Gap between bands 1 and 2 of a Dirac cone in a square superlattice with plane group p4mm

In the infinite plane, H = σ·p + U + mσz with p = −i∇ and

U = 0.2 C₁
m = 0.5 − 0.2 C₂ + 0.3 C₃
C₁ = cos x + cos y
C₂ = cos 2x + cos 2y
C₃ = cos 2x cos y + cos x cos 2y

The coordinates are the phases of the reciprocal basis vectors b₁ and b₂, the second anticlockwise of the first, and energies are in units of ħ|b₁| times the cone's velocity. Reciprocal vectors G = (h, j) have integer entries, and |G|² = h² + j². Number the bands in order as …, −1, 1, …, continuing from the bare cones. Bound Δ = min E₂(k) − max E₁(k).

Bounds, including those on ‖W‖ and |k| below, are rounded outwards (lower ones down, upper ones up). Percentages and bounds on Δ come from the printed numbers.

Subdivision and term-by-term estimates bound the two entries of W = U + mσz: −0.9 ≤ 0.5 + 0.2 C₁ − 0.2 C₂ + 0.3 C₃ ≤ 1.11 and −1.11 ≤ −0.5 + 0.2 C₁ + 0.2 C₂ − 0.3 C₃ ≤ 0.11. So ‖W‖ ≤ 1.11.

H has no lowest level, so a truncated matrix A gives no bound by itself. In the window |E| < 1.1, and for |k| ≤ 0.708, an omitted wave keeps a margin d = |G| − 0.708 − 1.11 − 1.1. If every d is positive, the omitted block of H − E has an inverse between ±1/d, even while W is being switched on. So by the Schur complement, with N states kept, bands 1 and 2 lie between levels N/2 + 1 and N/2 + 2 of A − R and the same levels of A + R, where R = Σ W|p⟩⟨p|W/d over the omitted states. A bound counts only if it falls inside the window. Where a coarse search puts the edges:

states | least d | E₁ at M, in A | certified | E₂ at X, in A | certified
18 | (√4 − 0.708) − 2.21 ≈ −0.92 | 0.6379 | no bound | 0.7520 | no bound
42 | (√8 − 0.708) − 2.21 ≈ −0.09 | 0.5691 | no bound | 0.7496 | no bound
90 | (√16 − 0.708) − 2.21 ≈ 1.08 | 0.5719 | [0.5677, 0.5757] | 0.75070 | [0.75029, 0.75109]
162 | (√26 − 0.708) − 2.21 ≈ 2.18 | 0.57277 | [0.57267, 0.57287] | 0.75072 | [0.75069, 0.75074]

In A, E₁ is too low with 42 or 90 states and too high with 18 states, and E₂ is too low with 42 states and too high with 18 states. The lattice's symmetries, with the spin turned to match and time reversed for each reflection, leave 1/8 of the zone, a triangle with corners Γ = (0, 0), X = (1/2, 0) and M = (1/2, 1/2).

k | bare cones | E₁ | E₂
Γ | 0, 1.00 | [0.413, 0.414] | [0.883, 0.885]
X | 0.50, 0.50 | [0.519, 0.520] | [0.750, 0.751]
M | 0.71, 0.71 | [0.572, 0.573] | [0.823, 0.824]

A is affine in k. On a triangle, the top Ritz value of A + R in the centre's states up to band 1 is convex, and so greatest at a corner. Six triangles give E₁ ≤ 0.578:

corners | top Ritz value there
Γ, X, (1/4, 1/4) | 0.427, 0.571, 0.502
(1/4, 1/4), X, (1/2, 1/4) | 0.519, 0.536, 0.557
(1/4, 1/4), (1/2, 1/4), (3/8, 3/8) | 0.509, 0.562, 0.556
(3/8, 3/8), (1/2, 1/4), (1/2, 3/8) | 0.560, 0.549, 0.567
(3/8, 3/8), (1/2, 3/8), (7/16, 7/16) | 0.557, 0.568, 0.570
(7/16, 7/16), (1/2, 3/8), M | 0.570, 0.568, 0.578

For E₂, add to A − R a large multiple of the projector on the centre's states up to band 1. By its rank, the least eigenvalue is still at most the level that bounds E₂. That is concave, and so least at a corner. Six triangles give E₂ ≥ 0.724:

corners | least eigenvalue there
Γ, (1/4, 0), (1/4, 1/4) | 0.870, 0.823, 0.814
(1/4, 0), (3/8, 1/8), (1/4, 1/4) | 0.818, 0.778, 0.825
(1/4, 0), X, (3/8, 1/8) | 0.813, 0.724, 0.780
(1/4, 1/4), (3/8, 1/8), (1/2, 1/4) | 0.822, 0.780, 0.763
(1/4, 1/4), (1/2, 1/4), M | 0.796, 0.775, 0.795
(3/8, 1/8), X, (1/2, 1/4) | 0.773, 0.736, 0.774

Conversely, E₁ ≥ 0.57267 at M and E₂ ≤ 0.75074 at X, so Δ ≤ 0.17807. The slack is the distance to that, as a share of its size. Now bisect the worst cell repeatedly, each half keeping its parent's bound if that is better.

triangles | max E₁ ≤ | min E₂ ≥ | Δ ≥ | slack | time
6 + 6 | 0.578 | 0.724 | 0.146 | 18% | 0.7 s
24 + 24 | 0.57287 | 0.75063 | 0.17776 | 0.17% | 2.8 s

So 0.17776 ≤ Δ ≤ 0.17807. Discarding the cells whose bounds rule them out puts the maximum within 0.032 of M and the minimum within 0.023 of X, up to symmetry, so the gap is indirect.